A ground-state bootstrap for a spin-½ chain with XX, XZ and Z terms

Each site n ∈ ℤ has a spin ½, with Pauli matrices Xₙ, Yₙ, Zₙ, and

H = Σₙ [XₙXₙ₊₁ + 0.5 XₙZₙ₊₁ − 1.5 Zₙ].

Without a trial state, bound ⟨XₙXₙ₊₁⟩ and the energy per site, e, in every translation-invariant ground state.

Bounds are rounded outwards (lower ones down, upper ones up). Widths and percentages come from the printed bounds.

A ground state is stationary and no local operator A can lower its energy, so ⟨[H, A]⟩ = 0 and ⟨A†[H, A]⟩ ≥ 0. Here

[H, Xₙ] = 2i(−1.5Yₙ + 0.5Xₙ₋₁Yₙ),
[H, Yₙ] = 2i(1.5Xₙ − 0.5Xₙ₋₁Xₙ + Xₙ₋₁Zₙ + ZₙXₙ₊₁ + 0.5ZₙZₙ₊₁),
[H, Zₙ] = 2i(−Xₙ₋₁Yₙ − YₙXₙ₊₁ − 0.5YₙZₙ₊₁).

A semidefinite program over locally translation-invariant density matrices on three spins gives only ⟨XₙXₙ₊₁⟩ ≥ −1. Each line adds one equation, or the real part of one inequality, rescaled and with its strings translated to the origin. It was picked for its gain and brevity, from up to 12 violated ones tried at that step. Its value at the previous optimum and the program's new bound follow.
- A = 2X₁ + iY₁: ⟨4X₁ + 15Z₁ − 4X₁X₂ − 6X₁Z₂⟩ ≥ 12 (was 4.00), and now ⟨XₙXₙ₊₁⟩ ≥ −0.745.
- A = Y₁X₂: ⟨2Z₁ + 3X₁X₂ − 3Y₁Y₂ − X₁X₂X₃ + 2X₁Z₂X₃⟩ = 0 (was −1.44), and now ⟨XₙXₙ₊₁⟩ ≥ −0.637.
- A = X₁ − Z₁X₂ − iZ₁Y₂: ⟨7Z₁ − 5X₁X₂ − 2X₁Z₂ + 3Y₁Y₂ − X₁X₂X₃ + 4X₁X₂Z₃ − 2X₁Z₂X₃⟩ ≥ 6 (was 5.38), and now ⟨XₙXₙ₊₁⟩ ≥ −0.597.
- A = Y₁: ⟨3X₁ − X₁X₂ + 2X₁Z₂ + 2Z₁X₂ + Z₁Z₂⟩ = 0 (was 0.50), and now ⟨XₙXₙ₊₁⟩ ≥ −0.593.

Starting afresh from ⟨XₙXₙ₊₁⟩ ≤ 1:
- A = 2Z₁ + X₁X₂ + 2iY₁X₂: ⟨2X₁ + 17Z₁ − 19X₁X₂ − 5X₁Z₂ + 3Y₁Y₂ − 6Z₁Z₂ − 8X₁X₃ + X₁X₂X₃ + 2X₁Z₂X₃⟩ ≥ 14 (was −27.00), and now ⟨XₙXₙ₊₁⟩ ≤ 0.013.
- A = X₁X₂ + Y₁Y₂ + Z₁Z₂: ⟨4X₁X₂ + 3X₁Z₂ − Z₁X₂ − 4X₁X₃ − 2X₁Z₃⟩ ≤ 0 (was 2.88), and now ⟨XₙXₙ₊₁⟩ ≤ −0.054.
- A = Y₁: ⟨3X₁ − X₁X₂ + 2X₁Z₂ + 2Z₁X₂ + Z₁Z₂⟩ = 0 (was −2.22), and now ⟨XₙXₙ₊₁⟩ ≤ −0.089.
- A = X₁X₂ + iY₁X₂ + Z₁Z₂: ⟨X₁ + 10Z₁ − 11X₁X₂ − 5X₁Z₂ + 3Y₁Y₂ + 2Z₁X₂ − 6Z₁Z₂ − X₁Y₂Y₃ + 2X₁Z₂X₃ + X₁Z₂Z₃⟩ ≥ 6 (was 5.65), and now ⟨XₙXₙ₊₁⟩ ≤ −0.091.

Starting afresh from e ≤ 1.834:
- A = X₁X₂ + 2iX₁Y₂ − Y₁Y₂: ⟨4X₁ + 24Z₁ − 10X₁X₂ − 8X₁Z₂ − 12Z₁Z₂ − X₁Z₃ + 2X₁Z₂Z₃ + 4Z₁X₂X₃ + 2Z₁X₂Z₃⟩ ≥ 12 (was −39.47), and now e ≤ 0.116.
- A = 2X₂ + 2iY₂ + Z₁X₂: ⟨8X₁ + 15Z₁ − 20X₁X₂ − 12X₁Z₂ − 8Y₁Y₂ + 12Z₁Z₂⟩ ≥ 24 (was −12.77), and now e ≤ −1.239.
- A = Y₁: ⟨3X₁ − X₁X₂ + 2X₁Z₂ + 2Z₁X₂ + Z₁Z₂⟩ = 0 (was 0.80), and now e ≤ −1.264.

The state may be averaged over complex conjugation and over the Pauli strings that commute with H, which settles many equations. With the remaining ones that fit the window (for single strings A within it), and the inequalities of all A on k adjacent spins, the bounds are as follows. Widths are those of e, relative to the estimate |e| ≈ 1.72075 from the trial state below.

spins | k | equations | ⟨XₙXₙ₊₁⟩ | e | width / |e| | time
3 | 2 | 5 | −0.529 to −0.165 | −1.747 to −1.621 | 7.3% | 0.07 s
4 | 3 | 22 | −0.397 to −0.290 | −1.741 to −1.710 | 1.8% | 0.6 s
5 | 3 | 92 | −0.360 to −0.290 | −1.72554 to −1.710 | 0.90% | 2 s
6 | 3 | 376 | −0.360 to −0.319 | −1.72554 to −1.7180 | 0.44% | 68 s

A matrix-product state of bond dimension 16 has ⟨XₙXₙ₊₁⟩ = −0.3361 and proves e ≤ −1.72075. On five spins:

conditions | ⟨XₙXₙ₊₁⟩
equations only | −0.653 to 0.732
equations, k = 1 | −0.527 to −0.231
equations, k = 2 | −0.428 to −0.277
equations, k = 3 | −0.360 to −0.290
e ≤ −1.72075 only | −0.471 to −0.277
equations, k = 3, e ≤ −1.72075 | −0.360 to −0.332

The interval from commutators, of width 0.070, is 2.8 times narrower than the one from the trial energy, of width 0.194. On five spins positivity alone gives e ≥ −1.72985, and commutators raise that to −1.72554, closing about 47% of its gap to −1.72075. Without a trial state, the best bounds are −0.360 ≤ ⟨XₙXₙ₊₁⟩ ≤ −0.319 and −1.72554 ≤ e ≤ −1.7180. They come from the first table's row for six spins. The programs' certificates are not printed.